Weighted clusters for the spin-1/2 Heisenberg model in a field on the rhombus-decorated body-centred cubic lattice, h = 1.2

Spins 1/2 sit on the infinite body-centred cubic lattice with every bond replaced by two paths of two bonds. Its 3D cell has nine sites (A, B1 to B8), and B1(0,0,−1) is B1 shifted by (0,0,−1) cells. Each cell's 16 bonds are equivalent, with J = 1: A–B1, A–B1(0,0,−1), A–B2, A–B2(0,0,−1), A–B3, A–B3(1,0,0), A–B4, A–B4(−1,−1,−1), A–B5, A–B5(0,−1,0), A–B6, A–B6(0,−1,0), A–B7, A–B7(1,0,0), A–B8, A–B8(1,1,1).
H = Σ J Sᵢ·Sⱼ − h Σ Sᶻᵢ counts each bond once, with h = 1.2 and ħ = 1. Bound the ground-state energy per site, e.

Bounds are rounded outwards (lower ones down, upper ones up), and the levels in the term-by-term sum down. Gaps and percentages come from the printed numbers.

Let c be the mean of ⟨S·S⟩ over the bonds and m(A), m(B) those of ⟨Sᶻ⟩ over each letter's sites. Then e = (16/9)c − (2/15)m(A) − (16/15)m(B). Let each bond take the field 0.075 |J| from an A site and 0.6 |J| from a B site. One bond splits by its total Sᶻ, with levels −0.25 ± √(0.5² + 0.2625²), −0.0875, 0.5875. Term by term, e ≥ −(16/9) × 0.8148 > −1.4486.

Any state bounds e from above. These repeat a unit along the given cell vectors, perhaps with commuting or disjoint gates on top, so that interval arithmetic can evaluate them on the infinite lattice.
optimized unit | repeated by | e ≤
nine unentangled spins | (1,0,0) (0,1,0) (0,0,1) | −0.9111
nine spins with 16 commuting gates exp(−iθSᶻSᶻ), one a bond, in local axes | (1,0,0) (0,1,0) (0,0,1) | −0.9629
one 14-site and one 13-site cluster | (1,1,3) (1,0,0) (0,1,0) | −0.9402
one 14-site and one 13-site cluster joined by three 4-site gates | (1,1,3) (1,0,0) (0,1,0) | −0.9500

For Anderson's cluster bound, spread one cell's total couplings, 16 for c, −1.2 for m(A) and −9.6 for m(B), over the matching terms in a cluster, to make an operator W. Averaged over its symmetry copies, ⟨W⟩ = 9e in the ground state, so e ≥ λ/9 for its lowest eigenvalue λ. The weights can be tuned, and other terms added with weights that cancel over equivalent places, since neither changes that average. These are six of 50 clusters tried with tuned weights, each the best trade-off of bound and simplicity in its size range, except IV, picked as a weaker contrast:
I, B1 with its two neighbours and two further sites: B1, A, A(0,0,1), B2, B1(0,0,−1)
II, a bond with five of its 16 neighbours: A, B1, A(0,0,1), B1(0,0,−1), B3, B4, B5(0,−1,0)
III, a bond with seven of its 16 neighbours: A, B1, B2, A(0,0,1), B1(0,0,−1), B2(0,0,−1), B5, B3(1,0,0), B4(−1,−1,−1)
IV, A with eight of its 16 neighbours: A, B1(0,0,−1), B1, B3, B4, B5(0,−1,0), B5, B3(1,0,0), B4(−1,−1,−1)
V, a bond with ten of its 16 neighbours: A, B1, B2, A(0,0,1), B1(0,0,−1), B2(0,0,−1), B5, B3(1,0,0), B4(−1,−1,−1), B6, B8, B7(1,0,0)
VI, B1 with its two neighbours and eleven further sites: B1, A, A(0,0,1), B2, B1(0,0,1), B1(0,0,−1), B2(0,0,1), B2(0,0,−1), B3, B4, B5(0,−1,0), B5(0,0,1), B3(1,0,1), B4(−1,−1,0)

The table has certified lower bounds on e, with the number of free weights in brackets. The gap is from a row's best bound to the best trial state's energy, relative to that energy's magnitude, 0.9629.
cluster | sites | bonds | equal weights | tuned weights | added pair terms | added three-site terms | gap | seconds
I | 5 | 5 | −1.1192 | −1.0884 (7) | −1.0883 (15) | −1.0883 (27) | 13% | 0.2
II | 7 | 6 | −1.0997 | −1.0446 (6) | −1.0445 (14) | −1.0445 (24) | 8.5% | 0.5
III | 9 | 9 | −1.0603 | −1.0176 (11) | −1.0175 (33) | −1.0175 (92) | 5.7% | 2
IV | 9 | 8 | −1.0223 | none free | none free | none free | 6.2% | 0.8
V | 12 | 12 | −1.0309 | −0.9927 (6) | −0.9927 (20) | −0.9927 (68) | 3.1% | 4
VI | 14 | 14 | −1.0300 | −1.0130 (8) | −1.0130 (28) | not run | 5.2% | 13
On V, tuned weights close 56% of the gap from −1.0309, added pair terms none and added three-site terms none. The 12 sites of V beat the 14 of VI by 0.0203.

Number the sites of V from 1 to 12. Each row's terms share its weight evenly.
for | terms | equal weight | mean in a ground state of that W | tuned weight
c | 1–2, 1–3 | 8/3 | −0.263 | 4.3
c | 1–5, 1–6 | 8/3 | −0.301 | 2.5
c | 1–7, 1–8, 1–9, 1–10, 1–11, 1–12 | 8 | −0.301 | 7.5
c | 2–4, 3–4 | 8/3 | −0.475 | 1.7
m(A) | 1 | −0.6 | −0.411 | −0.3
m(A) | 4 | −0.6 | −0.310 | −0.9
m(B) | 2, 3 | −1.92 | 0.398 | −9.5
m(B) | 5, 6 | −1.92 | 0.491 | 0
m(B) | 7, 8, 9, 10, 11, 12 | −5.76 | 0.491 | −0.1
Equal weights let c be −0.475 on 2–4 but −0.263 on the equivalent 1–2. Tuning gives these two terms the weights 0.85 and 2.2, and both means become −0.300 in a mixture of the tuned W's lowest states. For total Sᶻ = 2, 3, 4, 5, 6, W's lowest levels are −8.6019, −8.7747, −8.9341, −8.9181, −1.4000, and no other sector goes below the least of them. With these rounded weights, interval Cholesky factorization proves W ≥ −8.9341, so e ≥ −0.9927.

So −0.9927 ≤ e ≤ −0.9629, which is 0.0518 to 0.0816 below the unentangled state's −0.9111.
uncertified mean | optimum of cluster V | best trial state | difference × coefficient in e
c | −0.2997 | −0.2793 | 0.0363
m(A) | −0.4157 | −0.4494 | 0.0045
m(B) | 0.4831 | 0.4934 | −0.0110
The last column adds up to 0.0298, which is cluster V's gap.

Retuning cluster V, without added terms, at other values of h gives these bounds, beside its uncertified means:
h | e ≥ | c | m(A) | m(B)
0.45 | −0.7055 | −0.30 | −0.41 | 0.48
0.7 | −0.8012 | −0.30 | −0.41 | 0.48
0.95 | −0.8969 | −0.30 | −0.41 | 0.48
1.45 | −1.0886 | −0.30 | −0.42 | 0.48
1.7 | −1.1844 | −0.30 | −0.42 | 0.48
2.2 | −1.3763 | −0.30 | −0.43 | 0.49
Used as a trial state at another h, the original ground state has energy e + (−(1/9)m(A) − (8/9)m(B))(h − 1.2), which can't be below that row's bound. Since e ≤ −0.9629, h = 2.2 gives (1/9)m(A) + (8/9)m(B) ≤ (−1.3763 + 0.9629)/(−1) ≤ 0.414 and h = 0.45 gives (1/9)m(A) + (8/9)m(B) ≥ (−0.7055 + 0.9629)/0.75 ≥ 0.343.